Local-energy lower bounds in the S sector of charges −3, −2, +5 with masses 1, 4, 2

Particles 1, 2 and 3 have charges −3, −2, +5 and masses 1, 4, 2, and move in continuous space. With ħ = 1,
H = p₁²/2 + p₂²/8 + p₃²/4 − 15/r₁ − 10/r₂ + 6/r₁₂,
where r₁ and r₂ are measured from particle 3 and p₃ = −p₁ − p₂.
The S sector has L = 0 and even parity. Its continuum starts at E∞ = −75, the 1s energy of the pair (1, 3), whose reduced mass is 2/3. Bound the bottom E₁ of its spectrum from below without knowing any higher level, with gaps relative to the binding energy B = E∞ − E₁.

Bounds and the final range are rounded outwards (lower ends down, upper ends up). Gaps come from the printed numbers.

Barta's inequality. Take φ = exp(−S), which needn't be normalizable. Writing ψ = φf gives ⟨H⟩ = ∫ |φ|² Σᵢ|∇ᵢf|²/(2mᵢ) + ⟨Hφ/φ⟩, so E₁ is at least the infimum of the local energy Hφ/φ = V + Σᵢ(ΔᵢS − |∇ᵢS|²)/(2mᵢ). The poles of the potential V cancel if S's slope in each distance is exactly that pair's reduced mass times its attraction, here (2/3) × 15, (4/3) × 10 and −0.8 × 6. That gives S₀ = 10r₁ + (40/3)r₂ − 4.8r₁₂ and, with θᵢ the angle at particle i,
Hφ/φ = −2341/15 + 48 cos θ₁ + 16 cos θ₂ − (200/3) cos θ₃.
This is least on a straight line, since a stationary triangle would need all three cosines' coefficients to share a strict sign. With particle 1, 2 or 3 in the middle it is −3821/15, −2861/15 or −25.4, so E₁ ≥ −3821/15. Dropping the repulsion and p₃² gives −312.5, which is worse. From above, 126 Hylleraas terms give E₁ ≤ −105.30, which sets the scale B ≈ 30.30.

Cubic corrections. Take S = S₀ + P/(ℓ² + r₁² + r₂²) with ℓ = 0.3, where the cubic P leaves those slopes unchanged wherever two particles meet. Hφ/φ is concave in P, so the best P solves a convex problem. Its terms were dropped one at a time, always the one least missed on a sample of triangles. The table admits them in the reverse order, and gives the best bound so far:
term added | E₁ ≥ | gap/B
r₁₂² | −3821/15 | 4.9
r₂(r₁² − r₁₂²) | −197.3 | 3.0
r₁³ | −178.1 | 2.4
r₂³ | −175.7 | 2.3
r₁₂³ | −171.9 | 2.2
r₁(r₂² − r₁₂²) | −169.6 | 2.1
[r₁r₂(r₁ + r₂ − r₁₂) + r₁₂(r₁² + r₂²)/2] | −155.1 | 1.6
r₁² | −151.7 | 1.5
r₁₂(r₁² − r₂²) | −148.9 | 1.4
r₂² | −147.6 | 1.4
With all the terms, ℓ = 0.06 gives −161.7, ℓ = 0.1 gives −154.6 and ℓ = 0.7 gives −174.3.

Certificates. Clearing denominators turns Hφ/φ − E into a polynomial of degree 11, and its Bernstein coefficients are checked to be nonnegative on boxes of size and shape that cover all triangles, however large. With P's coefficients rounded, which can cost a little,
P = 1.4r₁₂² − 4.7r₂(r₁² − r₁₂²) proves E₁ ≥ −198.4;
P = 2.1r₁₂² − 2.9r₁³ − 2.3r₂(r₁² − r₁₂²) proves E₁ ≥ −178.6;
P = 0.854r₁² + 0.804r₂² + 2.14r₁₂² − 7.43r₁³ − 12.1r₂³ − 5.58r₁₂³ − 7.4r₁(r₂² − r₁₂²) − 5.94r₂(r₁² − r₁₂²) − 3.65r₁₂(r₁² − r₂²) + 7.14[r₁r₂(r₁ + r₂ − r₁₂) + r₁₂(r₁² + r₂²)/2] proves E₁ ≥ −147.7. On a few triangles, the local energy of S₀ compares as follows with that for the last P, whose three parts use the unrounded slopes:
r₁, r₂, r₁₂ | Hφ/φ for S₀ | S's three slopes | V | terms linear in S | quadratic term | Hφ/φ
0.1, 0.2, 0.1 | −255 | 9.52, 7.50, 0.853 | −140.00 | 187.42 | −118.77 | −71.35
0.1, 0.2, 0.2 | −147 | 9.08, 8.34, 3.08 | −170 | 159 | −116 | −127
0.1, 0.2, 0.3 | −25 | 9.55, 9.73, 2.91 | −180 | 153 | −98 | −125
0.2, 0.1, 0.1 | −191 | 6.31, 12.6, −0.503 | −115 | 120 | −127 | −122
0.2, 0.3, 0.4 | −92 | 6.79, 6.33, 3.66 | −93 | 34 | −75 | −134
0.3, 0.4, 0.5 | −114 | 5.46, 5.27, 3.56 | −63 | 13 | −56 | −106
0.4, 0.5, 0.1 | −255 | 9.19, 3.83, −1.18 | 2.50 | 42.85 | −96.96 | −51.61
0.5, 0.2, 0.4 | −160 | 0.656, 13.2, 1.78 | −65 | 46 | −69 | −88

What holds the cubic bound down at ℓ = 0.3. The dual optimum (uncertified) is a distribution over the triangles where Hφ/φ is least. Each row merges nearby triangles and shows the heaviest:
weight | r₁, r₂, r₁₂
47% | 0.158, 0.189, 0.285
25% | 0.0657, 0.0657, ≈ 0 (flat)
13% | 0.154, 0.014, 0.140 (flat)
8% | infinitely large, as 1.00 : 1.00 : ≈ 0 (flat)
5% | infinitely large, as ≈ 0 : 1.00 : 1.00 (flat)
2% | ≈ 0, 0.154, 0.154 (flat)
< 1% | all others

Higher degrees. Take S = S₀ + P/(ℓ² + r₁² + r₂²)ⁿ, with P of degree 2n + 1 and ℓ from a coarse scan:
n | coefficients | ℓ | E₁ ≥ | gap/B | seconds
1 | 10 | 0.3 | −147.6 | 1.4 | 0.7
2 | 40 | 0.2 | −110.84 | 0.18 | 4
3 | 98 | 0.1 | −106.38 | 0.036 | 30
So −106.38 ≤ E₁ ≤ −105.30. The binding energy lies between 30.30 and 31.38.